80 spins with all-to-all anisotropic exchange: bounds from sums of squares

80 spins ½ in a fully symmetric state have ferromagnetic couplings along x and ferromagnetic ones along y, in a field (80, 0, 80). On the 81 states of S = 40, with [S_x, S_y] = iS_z,
H = −3 S_x² − S_y² − 80 S_x − 80 S_z.
Bound the lowest eigenvalue E.

Bounds are rounded outwards (lower ones down, upper ones up). Gaps and percentages come from the printed numbers, unless stated otherwise.

A coherent state along the unit vector n has ⟨S_x²⟩ = 1580 n_x² + 20, so ⟨H⟩ = −4740 n_x² − 1580 n_y² − 3200 n_x − 3200 n_z − 80. At n = (√0.9375, 0, 0.25), E ≤ −8422.136. At the unrounded minimum the curvatures of ⟨H⟩/S are 240.63 and 304.78, so harmonic fluctuations would lower its −8422.1372 by (√304.78 − √240.63)²/4, to −8423.0836 (uncertified). With m the projection on the unrounded best n, the states m = 39 and 38 lie 273 and 541 above m = 40, and |⟨40|H|38⟩| ≈ 22.8. Mixing m ≥ 38 gives E ≤ −8423.0990 and m ≥ 36 gives E ≤ −8423.1048.

Berezin–Lieb. H is an integral over coherent-state projectors, which resolve the identity, of a function found by S_x → 41 n_x and S_x² → 41·41.5 n_x² − 20.5. So E is at least that function's minimum on the sphere. The function is −5104.5 n_x² − 1701.5 n_y² − 3280 n_x − 3280 n_z + 82. Adding 6794.0895 (n² − 1) and completing squares, E ≥ 82 − 6794.0895 − 1640²/1689.5895 − 1640²/6794.0895 ≥ −8699.829.

Real squares. Adding 4.02 times the Casimir S_x² + S_y² + S_z² = 1640 gives H + 6592.8 = 1.02 S_x² + 3.02 S_y² + 4.02 S_z² − 80 S_x − 80 S_z. Completing each square, E ≥ −6592.8 − 40²/1.02 − 40²/4.02 ≥ −8559.438. Equality would need the sharp values S_x ≈ 39.2, S_y = 0 and S_z ≈ 9.95, against ΔS_y ΔS_z ≥ |⟨S_x⟩|/2 ≈ 19.6.

Complex squares are positive too, and bring in the commutators:
A = 0.9888 S_x + 0.2192 iS_y − 38.2877, A†A = 0.97772544 S_x² + 0.04804864 S_y² − 75.71775552 S_x − 0.21674496 S_z + 1465.94797129,
B = 3.9888 S_z − 3.4246 iS_y − 39.8904, B†B = 11.72788516 S_y² + 15.91052544 S_z² − 13.66004448 S_x − 318.22965504 S_z + 1591.24401216.
With 3.9888 times the Casimir,
H + 6541.632 = 0.9888 S_x² + 2.9888 S_y² + 3.9888 S_z² − 80 S_x − 80 S_z = A†A/0.9888 + B†B/3.9888 + r S_y² − 38.2877²/0.9888 − 39.8904²/3.9888,
where r = 2.9888 − 0.2192²/0.9888 − 3.4246²/3.9888 ≈ 3.3×10⁻⁶ > 0. So E ≥ −6541.632 − 38.2877²/0.9888 − 39.8904²/3.9888 ≥ −8423.1126.

Diagonalization gives E ≤ −8423.104886, which is about 0.968 below the best coherent state's −8422.1372. Gaps are shares of that 0.968. The ground state's unrounded moments give ⟨A†A/0.9888⟩ ≈ 0.0074, ⟨B†B/3.9888⟩ ≈ 0.00019 and ⟨r S_y²⟩ ≈ 7.3×10⁻⁵. The harmonic estimate is too high by 2.2%. The best sums of squares of polynomials of degree d in the spin give these bounds, beside the (uncertified) moments of their dual solutions. Each row has its own certificate, which isn't printed, so d = 1 can beat the rounded squares above.
d | operators | E ≥ | gap | ⟨S_x²⟩ | ⟨S_y²⟩ | ⟨S_z²⟩ | ⟨S_x⟩ | ⟨S_z⟩ | time
1 | 4 | −8423.112468 | 0.78% | 1500.81 | 22.55 | 116.64 | 38.73 | 10.00 | 30 ms
2 | 9 | −8423.104887 | 0.00010% | 1500.81 | 22.53 | 116.66 | 38.73 | 10.00 | 70 ms
exact | – | −8423.104887 | – | 1500.81 | 22.53 | 116.66 | 38.73 | 10.00 | –

For other spins, with the linear terms multiplied by S/40, the energy, that scale and each method's gap are below. The row S = 40 uses the figures above, and the others unrounded ones.
S | E ≤ | scale | Berezin–Lieb | real squares | d = 1 | d = 2
10 | −531.098 | 0.240 | 29597% | 14108% | 3.0% | ≤0.01%
20 | −2111.965 | 0.483 | 28928% | 14094% | 1.5% | ≤0.01%
40 | −8423.104 | 0.968 | 28587% | 14084% | 0.78% | 0.00010%
80 | −33643.003 | 1.94 | 28433% | 14087% | 0.39% | ≤0.01%